From DQG towards DQG+T1+T2, one inequality at a time: aminoborane (H₂BNH₂), (8e, 8o)

The model geometry is planar C2v, with these bond lengths in Å: B–N 1.39; B–H1, B–H2 1.21; N–H3, N–H4 1.01. Angles: H1–B–N 119°, H3–N–B 123°. H is the Coulomb Hamiltonian of 8 electrons in the 8 natural orbitals of a ¹A₁ CASSCF/def2-SVP solution, with 4 inner orbitals (3 a₁, 1 b₂) kept full. This finite model is defined by its integrals in double precision, and its lower bounds say nothing about the continuum.

Orbitals (C2v labels; main atomic weights; outer means beyond the valence shells):
1 (a₁): σ(B–N); N 2s 56%, B 2p 22%
2 (a₁): σ(B–N, N–H); N 2p 59%, H3/H4 1s 27%
3 (b₂): σ(N–H); N 2p 60%, H3/H4 1s 38%
4 (b₁): π(B–N); N 2p 81%, B 2p 18%
5 (b₁): partly outer N p
6 (a₁): σ*(N–H); H3/H4 1s 56%, N 2p 19%
7 (b₂): σ*(N–H); H3/H4 1s 55%, N 2p 34%
8 (a₁): σ*(B–N); B 2p 33%, B 2s 23%, N 2s 21%, non-valence 11%

The determinant Φ with occupations |22220000⟩ lies at −81.4330 hartree. E is H's lowest singlet eigenvalue, in millihartree (mEh) from there, and −E will be called the correlation energy. Starting from the DQG lower bound, how much does each short violated inequality of type T1 or T2 buy?

Energy bounds are rounded outwards (lower ones down, upper ones up). The gaps and percentages that follow come from the printed numbers.

⟨H⟩ is linear in the one- and two-electron density matrices (the moments), so its minimum under conditions that every state obeys is a lower bound, here certified in interval arithmetic. The minimizing moments are called the optimum. With annihilators a, occupations n = a†a and their total N, ⟨B†B⟩ ≥ 0 for any linear combination B of monomials aa (D), a†a† (Q) or a†a (G). For aaa (T1) or a†aa (T2), the three-electron terms cancel in ⟨B†B + BB†⟩ ≥ 0. The moments are spin-invariant, and obey the sum rules ⟨X(N − 8)⟩ = ⟨XS_z⟩ = 0 for X = 1 or a†a.

Full CI (492 ¹A₁ functions) gives a state Ψ with the leading weights |22220000⟩ 0.957, |22202000⟩ 0.0064, |21120110⟩ 0.0052, |12211001⟩ 0.0044, |22111010⟩ 0.0040, |22020020⟩ 0.0035 and occupations 1.985, 1.979, 1.977, 1.971, 0.029, 0.022, 0.021, 0.017. Ψ proves E ≤ −109.314 and is numerically exact, so a lower bound's gap to that is its own slack. DQG gives E ≥ −120.04, a gap of 9.8% of the correlation energy, and DQG+T1+T2 gives E ≥ −109.656 (0.31%, in 1.4 s). Each step below finds a few monomials that expose a violation in the last optimum, imposes the condition on all their combinations (a small block of its matrix), and minimizes again. Progress is given as a share of the way from DQG to DQG+T1+T2. Moments are uncertified, and those of the DQG optimum include the occupations 1.981, 1.977, 1.975, 1.967, 0.033, 0.024, 0.025, 0.019.

Step 1. The optimum violates T1 on orbitals 1 [σ(B–N)], 3 [σ(N–H)] and 7 [σ*(N–H)]. Take B₁ = a₃↑a₁↓a₁↑ and B₂ = a₇↓a₇↑a₃↑ (braces are anticommutators).
rounded mean of | Ψ | DQG
{B₁†, B₁} = n₁↑n₁↓n₃↑ + (1−n₁↑)(1−n₁↓)(1−n₃↑) = 1 − n₁↑ − n₁↓ − n₃↑ + n₁↑n₁↓ + n₁↑n₃↑ + n₁↓n₃↑ | 0.9774 | 0.9815
{B₂†, B₂} = n₃↑n₇↑n₇↓ + (1−n₃↑)(1−n₇↑)(1−n₇↓) | 0.0017 | 0.0006
{B₁†, B₂} = [n₃↑ + (1−n₃↑)]a†₁↑a†₁↓a₇↓a₇↑ = a†₁↑a†₁↓a₇↓a₇↑ | −0.0143 | −0.0490
In the last column the cross term's size exceeds the Cauchy–Schwarz limit √(0.9815×0.0006) = 0.0243. For B = B₁ + 14B₂, ⟨B†B + BB†⟩ = 0.9815 + 196×0.0006 − 28×0.0490 = −0.2729, against 0.9102 in Ψ. Then E ≥ −119.95, up by 0.09, and 0.9% of the way.

Step 2. The optimum violates T1 on orbitals 1 [σ(B–N)], 3 [σ(N–H)], 4 [π(B–N)], 5 [partly outer N p], 6 [σ*(N–H)] and 8 [σ*(B–N)]. Take B₁ = a₅↑a₃↓a₁↑, B₂ = a₆↑a₄↑a₃↓ and B₃ = a₈↑a₄↑a₃↓.
rounded mean of | Ψ | after step 1
{B₁†, B₁} = n₁↑n₃↓n₅↑ + (1−n₁↑)(1−n₃↓)(1−n₅↑) = 1 − n₁↑ − n₃↓ − n₅↑ + n₁↑n₃↓ + n₁↑n₅↑ + n₃↓n₅↑ | 0.0128 | 0.0146
{B₂†, B₂} = n₃↓n₄↑n₆↑ + (1−n₃↓)(1−n₄↑)(1−n₆↑) | 0.0081 | 0.0056
{B₃†, B₃} = n₃↓n₄↑n₈↑ + (1−n₃↓)(1−n₄↑)(1−n₈↑) | 0.0074 | 0.0048
{B₁†, B₂} = −[n₃↓ + (1−n₃↓)]a†₁↑a†₅↑a₆↑a₄↑ = −a†₁↑a†₅↑a₆↑a₄↑ | 0.0027 | 0.0032
{B₁†, B₃} = −[n₃↓ + (1−n₃↓)]a†₁↑a†₅↑a₈↑a₄↑ = −a†₁↑a†₅↑a₈↑a₄↑ | −0.0074 | −0.0079
{B₂†, B₃} = [n₃↓n₄↑ − (1−n₃↓)(1−n₄↑)]a†₆↑a₈↑ = −(1 − n₃↓ − n₄↑)a†₆↑a₈↑ | 0.0006 | 0.0032
For B = B₁ − B₂ + 2B₃, the last column gives ⟨B†B + BB†⟩ = 0.0146 + 0.0056 + 4×0.0048 − 2×0.0032 − 4×0.0079 − 4×0.0032 = −0.0114, against 0.0131 in Ψ. Then E ≥ −119.78, up by 0.17, and 2.5% of the way.

Step 3. The optimum violates T2 on orbitals 3 [σ(N–H)], 4 [π(B–N)], 5 [partly outer N p] and 7 [σ*(N–H)]. Take B₁ = a†₃↓a₇↑a₄↓ and B₂ = a†₇↓a₇↑a₅↓.
rounded mean of | Ψ | after step 2
{B₁†, B₁} = (1−n₃↓)n₄↓n₇↑ + n₃↓(1−n₄↓)(1−n₇↑) = n₃↓ − n₃↓n₄↓ − n₃↓n₇↑ + n₄↓n₇↑ | 0.0172 | 0.0159
{B₂†, B₂} = n₅↓n₇↑(1−n₇↓) + (1−n₅↓)(1−n₇↑)n₇↓ | 0.0072 | 0.0032
{B₁†, B₂} = [n₇↑ + (1−n₇↑)]a†₄↓a†₇↓a₅↓a₃↓ = a†₄↓a†₇↓a₅↓a₃↓ | 0.0087 | 0.0086
In the last column the cross term's size exceeds the Cauchy–Schwarz limit √(0.0159×0.0032) = 0.0071. For B = B₁ − 2B₂, ⟨B†B + BB†⟩ = 0.0159 + 4×0.0032 − 4×0.0086 = −0.0057, against 0.0112 in Ψ. Then E ≥ −119.75, up by 0.03, and 2.8% of the way.

Step 4. The optimum violates T1 on orbitals 2 [σ(B–N, N–H)], 3 [σ(N–H)] and 6 [σ*(N–H)]. For B = a₆↑a₃↑a₂↑, {B†, B} = n₂↑n₃↑n₆↑ + (1−n₂↑)(1−n₃↑)(1−n₆↑) = 1 − n₂↑ − n₃↑ − n₆↑ + n₂↑n₃↑ + n₂↑n₆↑ + n₃↑n₆↑ has the mean 0.0014 in Ψ, but −0.0007 in that optimum. Then E ≥ −119.73, up by 0.02, and 3.0% of the way.

Step 5. The optimum violates T1 on orbitals 4 [π(B–N)], 5 [partly outer N p] and 8 [σ*(B–N)]. Take B₁ = a₈↓a₈↑a₅↑ and B₂ = a₅↑a₄↓a₄↑.
rounded mean of | Ψ | after step 4
{B₁†, B₁} = n₅↑n₈↑n₈↓ + (1−n₅↑)(1−n₈↑)(1−n₈↓) = 1 − n₅↑ − n₈↑ − n₈↓ + n₅↑n₈↑ + n₅↑n₈↓ + n₈↑n₈↓ | 0.9758 | 0.9767
{B₂†, B₂} = n₄↑n₄↓n₅↑ + (1−n₄↑)(1−n₄↓)(1−n₅↑) | 0.0008 | 0.0000
{B₁†, B₂} = [n₅↑ + (1−n₅↑)]a†₈↑a†₈↓a₄↓a₄↑ = a†₈↑a†₈↓a₄↓a₄↑ | −0.0174 | −0.0275
In the last column B₂ has a mean square of about zero, which by Cauchy–Schwarz leaves no room for such a cross term. For B = B₁ + 22B₂, ⟨B†B + BB†⟩ = 0.9767 + 484×0.0000 − 44×0.0275 = −0.2333, against 0.5974 in Ψ. Then E ≥ −119.71, up by 0.02, and 3.2% of the way.

Step 6. The optimum violates T1 on orbitals 3 [σ(N–H)], 4 [π(B–N)], 5 [partly outer N p] and 7 [σ*(N–H)]. Take B₁ = a₇↑a₅↑a₃↓ and B₂ = a₅↓a₅↑a₄↑.
rounded mean of | Ψ | after step 5
{B₁†, B₁} = n₃↓n₅↑n₇↑ + (1−n₃↓)(1−n₅↑)(1−n₇↑) = 1 − n₃↓ − n₅↑ − n₇↑ + n₃↓n₅↑ + n₃↓n₇↑ + n₅↑n₇↑ | 0.0057 | 0.0044
{B₂†, B₂} = n₄↑n₅↑n₅↓ + (1−n₄↑)(1−n₅↑)(1−n₅↓) | 0.0008 | −0.0001
{B₁†, B₂} = [n₅↑ + (1−n₅↑)]a†₃↓a†₇↑a₅↓a₄↑ = a†₃↓a†₇↑a₅↓a₄↑ | −0.0002 | −0.0020
The last column's −0.0001 for B₂ is already impossible, and the cross term makes it worse. For B = B₁ + 2B₂, ⟨B†B + BB†⟩ = 0.0044 − 4×0.0001 − 4×0.0020 = −0.0040, against 0.0081 in Ψ. Then E ≥ −119.70, up by 0.01, and 3.3% of the way.

Step 7. The optimum violates T1 on orbitals 1 [σ(B–N)], 4 [π(B–N)], 5 [partly outer N p], 6 [σ*(N–H)] and 8 [σ*(B–N)]. Take B₁ = a₈↑a₆↑a₄↑, B₂ = a₆↑a₅↑a₁↑ and B₃ = a₈↑a₅↑a₁↑.
rounded mean of | Ψ | after step 6
{B₁†, B₁} = n₄↑n₆↑n₈↑ + (1−n₄↑)(1−n₆↑)(1−n₈↑) = 1 − n₄↑ − n₆↑ − n₈↑ + n₄↑n₆↑ + n₄↑n₈↑ + n₆↑n₈↑ | 0.0122 | 0.0135
{B₂†, B₂} = n₁↑n₅↑n₆↑ + (1−n₁↑)(1−n₅↑)(1−n₆↑) | 0.0058 | 0.0052
{B₃†, B₃} = n₁↑n₅↑n₈↑ + (1−n₁↑)(1−n₅↑)(1−n₈↑) | 0.0017 | 0.0009
{B₁†, B₂} = −[n₆↑ + (1−n₆↑)]a†₄↑a†₈↑a₅↑a₁↑ = −a†₄↑a†₈↑a₅↑a₁↑ | −0.0074 | −0.0080
{B₁†, B₃} = [n₈↑ + (1−n₈↑)]a†₄↑a†₆↑a₅↑a₁↑ = a†₄↑a†₆↑a₅↑a₁↑ | −0.0027 | −0.0032
{B₂†, B₃} = [n₁↑n₅↑ − (1−n₁↑)(1−n₅↑)]a†₆↑a₈↑ = −(1 − n₁↑ − n₅↑)a†₆↑a₈↑ | 0.0017 | 0.0003
For B = B₁ + B₂ + B₃, the last column gives ⟨B†B + BB†⟩ = 0.0135 + 0.0052 + 0.0009 − 2×0.0080 − 2×0.0032 + 2×0.0003 = −0.0022, against 0.0029 in Ψ. Then E ≥ −119.63, up by 0.07, and 3.9% of the way.

Step 8. The optimum violates T2 on orbitals 3 [σ(N–H)], 4 [π(B–N)] and 7 [σ*(N–H)]. For B = a†₄↓a₇↑a₃↑, {B†, B} = n₃↑(1−n₄↓)n₇↑ + (1−n₃↑)n₄↓(1−n₇↑) = n₄↓ − n₃↑n₄↓ + n₃↑n₇↑ − n₄↓n₇↑ has the mean 0.0022 in Ψ, but −0.0007 in that optimum. Then E ≥ −119.63, with no visible gain.

Some later steps, taken in the same way:
step | type | the block's lowest eigenvalue | E ≥ | of the way | gap over −E
10 | T1 | −0.00061 | −119.55 | 4.7% | 9.4%
15 | T1 | −0.00091 | −119.32 | 6.9% | 9.2%
20 | T1 | −0.00095 | −119.11 | 9.0% | 9.0%
30 | T2 | −0.00060 | −118.76 | 12% | 8.6%
40 | T1 | −0.00035 | −118.34 | 16% | 8.3%

At step 10, withdrawing the block of step 1, 2, 3, 4, 5, 6, 7 or 8 would cost 0.12, 0.20, 0.01, under 0.01, 0.04, 0.01, 0.08 or under 0.01 mEh. After step 40, the whole matrices still have an eigenvalue of −0.0041 in T1 and −0.0055 in T2.